Spectral gap of a quantum graph with eight vertices and 14 wires

The wires are AB, AG, BD, BF, CD, CE, CH, EF, EG, GH of length 1; AC, AH, DF, DG of length 2. The Hamiltonian is −d²/dx², with ψ continuous and outgoing slopes that add up to zero at each vertex, so λ₁ = 0. Bound the gap λ₂. How far does it rise when two vertices are merged?

Bounds are rounded outwards (lower ones down, upper ones up). Percentages and ratios come from the printed bounds.

No single cut disconnects the graph, so rearrangement compares it with a ring of the same length 18: λ₂ ≥ π²/81 ≥ 0.121.

From above, take ψ linear on each wire, with A = −6, B = 7, C = −3, D = 8, E = 2, F = 12, G = −5, H = −10.

wire | ℓ | ∫ψ′² | ∫ψ | ∫ψ²
AB | 1 | 169 | 1/2 | 43/3
AC | 2 | 9/2 | −9 | 42
AG | 1 | 1 | −11/2 | 91/3
AH | 2 | 8 | −16 | 392/3
BD | 1 | 1 | 15/2 | 169/3
BF | 1 | 25 | 19/2 | 277/3
CD | 1 | 121 | 5/2 | 49/3
CE | 1 | 25 | −1/2 | 7/3
CH | 1 | 49 | −13/2 | 139/3
DF | 2 | 8 | 20 | 608/3
DG | 2 | 169/2 | 3 | 98/3
EF | 1 | 100 | 7 | 172/3
EG | 1 | 49 | −3/2 | 19/3
GH | 1 | 25 | −15/2 | 175/3
all | 18 | 670 | 7/2 | 2365/3

With its mean removed, λ₂ ≤ 670/(2365/3 − (7/2)²/18) = 48240/56711 ≤ 0.8507.

On all such functions, ∫ψ′² − 0.84∫ψ² has the diagonal (1.32, 2.16, 2.1, 1.32, 2.16, 1.38, 2.1, 1.38) and the off-diagonals −1.14 for ℓ = 1 and −0.78 for ℓ = 2. Of its pivots 1.32, 1.18, 1.25, −2.35, 2.25, 3.29, 2.25, 0.069, one is negative, so these functions' gap exceeds 0.84. The rest of a general ψ vanishes at the vertices, adds its energy without a cross term, and costs at least π²/4. By Cauchy–Schwarz, 1/λ₂ ≤ 1/0.84 + 4/π², so λ₂ ≥ 0.6266. Dividing the wires into equal elements, the same two arguments give:

length | nodes | lower | upper | width/upper | time
1 | 12 | 0.703 | 0.757 | 7.1% | 2 ms
1/2 | 30 | 0.711 | 0.725 | 1.9% | 2 ms
1/4 | 66 | 0.7130 | 0.7163 | 0.46% | 3 ms
1/8 | 138 | 0.71346 | 0.71427 | 0.11% | 10 ms

On a wire of length ℓ, a solution of energy k² is fixed by its end values, which allows an exact count. The number of levels below k² is Σ⌊kℓ/π⌋ plus the number of negative Gaussian pivots of the vertex matrix with diagonal Σ cot kℓ and off-diagonals −1/sin kℓ.

Here every kℓ is below π, so only the pivots count.

k | pivots, A to H | count
0.84475 | 1.54, 1.50, 1.37, −2.92, 2.82, 3.95, 2.82, 5.5×10⁻⁵ | 1
0.84476 | 1.54, 1.50, 1.37, −2.92, 2.82, 3.95, 2.82, −0.00017 | 2

The count alone gives 0.713602 ≤ λ₂ ≤ 0.713620, and its lower bound is 5.9 times the first one.

Merging is one constraint, so the new gap lies between λ₂ and λ₃. The same count gives λ₃ ≤ 1.320, and is repeated for seven of the 28 pairs, starting where the trial ψ differs most.

merged | trial ψ at its vertices | new λ₂ ≥ | new λ₂ ≤ | change of midpoint
F with H | 12, −10 | 1.0966 | 1.0967 | +54%
F with G | 12, −5 | 0.93039 | 0.93040 | +30%
D with G | 8, −5 | 0.87665 | 0.87666 | +23%
B with C | 7, −3 | 0.77773 | 0.77774 | +9.0%
E with G | 2, −5 | 0.76729 | 0.76730 | +7.5%
C with E | −3, 2 | 0.74138 | 0.74140 | +3.9%
A with C | −6, −3 | 0.72811 | 0.72812 | +2.0%

Among these, the largest rise is 54%, for F with H.